Heat-bath dynamics of the paths of a 4-state Markov chain

A doubly infinite sequence of the letters a, b, c, d is a stationary Markov chain, whose transition matrix is [[2,3,0,1], [4,0,0,2], [1,2,1,2], [0,2,3,1]]/6. At rate 1 each site is redrawn given all the others. Bound the generator's gap Δ in equilibrium.

All bounds are rounded outwards (lower ones down, upper ones up). The percentage width comes from the printed bounds, as does the percentage after “at least”, which is rounded down.

Minus the generator is H = Σhᵢ, with projectors hᵢ = 1 − (conditional average over site i). In each context, with a dot for that site, the odds of a:b:c:d are
1:3:0:0 in a·a
3:0:0:1 in a·b b·b
2:6:0:1 in a·d
2:0:0:1 in b·d
2:8:1:0 in c·a
3:0:2:4 in c·b
0:0:1:6 in c·c
1:4:2:2 in c·d
0:8:3:0 in d·a
0:0:3:1 in d·b
0:0:1:1 in d·c
0:4:6:1 in d·d
Elsewhere its value is forced.
The moves connect all fillings of 2 or more sites, so only constants are invariant.

Path coupling gives Δ ≥ κ if a one-site difference between two copies always heals faster, by κ, than it spreads. The same update rule extends to forbidden configurations, so the copies may pass through those. The difference heals at rate 1, and spreads at the total variation by which it shifts a neighbour's law. When the site beyond is a, b, c, d, that is:
difference | left | right | worst total
a/b | 3/4, 1/4, 8/11, 8/11 | 3/4, 0, 0, 2/3 | 3/2
a/c | 1, 1, 10/11, 8/11 | 1/11, 5/12, 1/7, 1/3 | 17/12
a/d | 1/9, 1/3, 35/99, 4/11 | 3/11, 3/4, 1/2, 6/11 | 49/44
b/c | 3/4, 3/4, 26/63, 1/4 | 9/11, 5/12, 1/7, 2/3 | 69/44
b/d | 2/3, 1/12, 4/9, 4/11 | 1, 3/4, 1/2, 10/11 | 5/3
c/d | 8/9, 2/3, 40/63, 9/22 | 2/11, 19/36, 5/14, 32/99 | 17/12
So κ = 1 − 5/3 = −2/3, which fails.

H² is H plus anticommutators, and only nearby ones can be negative. They obey {hᵢ,hⱼ} ≥ −c(hᵢ + hⱼ), with c the largest canonical correlation below 1 between the two sites, given the rest. The leading cases, one for each nonzero value:
context | joint weights | c²
a··a | [[8,24,0,0], [24,0,0,0], [0,0,0,0], [0,8,3,0]] | 704x² − 584x + 81 = 0, x = 0.653
a··b | [[6,0,0,2], [18,0,0,6], [0,0,0,0], [0,0,3,1]] | 3/4
a··c | [[0,0,0,2], [0,0,0,6], [0,0,0,0], [0,0,1,1]] | 4/9
a··d | [[4,12,0,2], [12,0,0,6], [0,0,0,0], [0,4,6,1]] | 3564x² − 3382x + 711 = 0, x = 0.635
b··d | [[4,12,0,2], [0,0,0,0], [0,0,0,0], [0,4,6,1]] | 25/54
c··a | [[4,12,0,0], [16,0,0,0], [2,8,1,0], [0,16,6,0]] | 335412x² − 258555x + 19148 = 0, x = 0.688
c··b | [[6,0,0,2], [24,0,0,8], [3,0,2,4], [0,0,12,4]] | 49896x² − 33926x + 735 = 0, x = 0.658
c··d | [[2,6,0,1], [8,0,0,4], [1,4,2,2], [0,8,12,2]] | 0.591
d··a | [[0,0,0,0], [16,0,0,0], [6,24,3,0], [0,8,3,0]] | 1331x² − 913x + 32 = 0, x = 0.649
d··d | [[0,0,0,0], [8,0,0,4], [3,12,6,6], [0,4,6,1]] | (1089x − 64)(33x − 17) = 0, x = 17/33
So c ≤ 0.867: H² ≥ (1 − 2c)H has coefficient −0.734 and fails.

The transfer matrix on a, b, c, d is [[2,3,0,1], [4,0,0,2], [1,2,1,2], [0,2,3,1]]/6. From (x − 1)(216x³ + 72x² − 30x − 7) = 0 its top eigenvalue is 1, with left vector (82, 73, 36, 60) and right (1, 1, 1, 1). So P(aa) = 82/753, P(ab) = 41/251, P(ad) = 41/753, P(ba) = 146/753, P(bd) = 73/753, P(ca) = 6/251, P(cb) = 12/251, P(cc) = 6/251, P(cd) = 12/251, P(db) = 20/251, P(dc) = 30/251, P(dd) = 10/251.

Upper bounds. A test function Σₓe^(ikx)uₓ gives Δ ≤ f/S, its Dirichlet form over its variance, per site. Below, [w] is 1 where the string w occurs and 0 elsewhere. For u = [b] at k = π, f sums probability × rate × |change|² over one direction of each move that contributes: (c→b)a 6/251 × 8/11 × 1; a(b→a)a 82/753 × 1/4 × 1; a(b→a)d 41/753 × 2/9 × 1; a(d→b)d 41/4518 × 2/3 × 1; c(b→a)a 8/251 × 2/11 × 1; c(b→a)d 4/251 × 1/9 × 1; c(c→b)d 2/251 × 4/9 × 1; c(d→b)d 2/251 × 4/9 × 1; d(c→b)d 10/251 × 4/11 × 1; d(d→b)d 5/753 × 4/11 × 1. S is the Fourier sum of the covariances at all distances, and both come from unrounded values. The best few distinct bounds from each length of string, with k the best multiple of π/2 or π/3 for each u:
u | mean | covariance at distance 0, 1, … | k | S | f | Δ ≤
[b] | 73/251 | 0.206, −0.0846, 0.0447 | π | 0.543 | 0.0943 | 0.174
[a] − [b] | 9/251 | 0.616, −0.250, 0.136 | π | 1.62 | 0.296 | 0.183
[a] − [c] | 46/251 | 0.437, 0.0753, 0.0684 | 0 | 0.7515 | 0.1885 | 0.251
[b] − [d] | 13/251 | 0.527, −0.139, 0.0980 | π | 3170/2761 | 0.2194 | 0.192
[ab] | 41/251 | 0.137, −0.0267, 0.0278 | π | 0.2835 | 206/2259 | 0.322
[ba] | 146/753 | 0.156, −0.0376, 0.0270 | π | 730/2259 | 0.0854 | 0.265
Optimizing u on 2, 3, 4, 5 sites (8, 23, 67, 196 parameters, 0.2 s) gives Δ ≤ 0.125, 0.1077, 0.10733, 0.10730 at k = π.

Lower bounds. Let εₘ be the least nonzero level of m consecutive terms with the worst fixed boundary. Terms more than 1 apart commute, so their products are ≥ 0, and ‖h‖ ≤ 1. Squaring the block and adding its translates, as Knabe did, then gives Δ ≥ (mεₘ − 1)/(m − 1), which no length below makes positive. A semidefinite program also finds a γ for which H² − γH splits into positive m-term pieces and positive distant products, so Δ ≥ γ.
m | largest matrix | εₘ ≥ | that boundary | unknowns in the program | γ | seconds
2 | 12 | 0.1339 | a…b | 26 | fails (≈ −0.55) | 0.06
3 | 35 | 0.1465 | a…b | 316 | 0.0743 | 0.2
4 | 102 | 0.1415 | a…a | 2976 | 0.10650 | 6
5 | 298 | 0.1311 | a…a | – | not run | 0.2

So 0.10650 ≤ Δ ≤ 0.10730, a width of 0.75% of the upper bound. The level ε₅ exceeds Δ by at least 22%.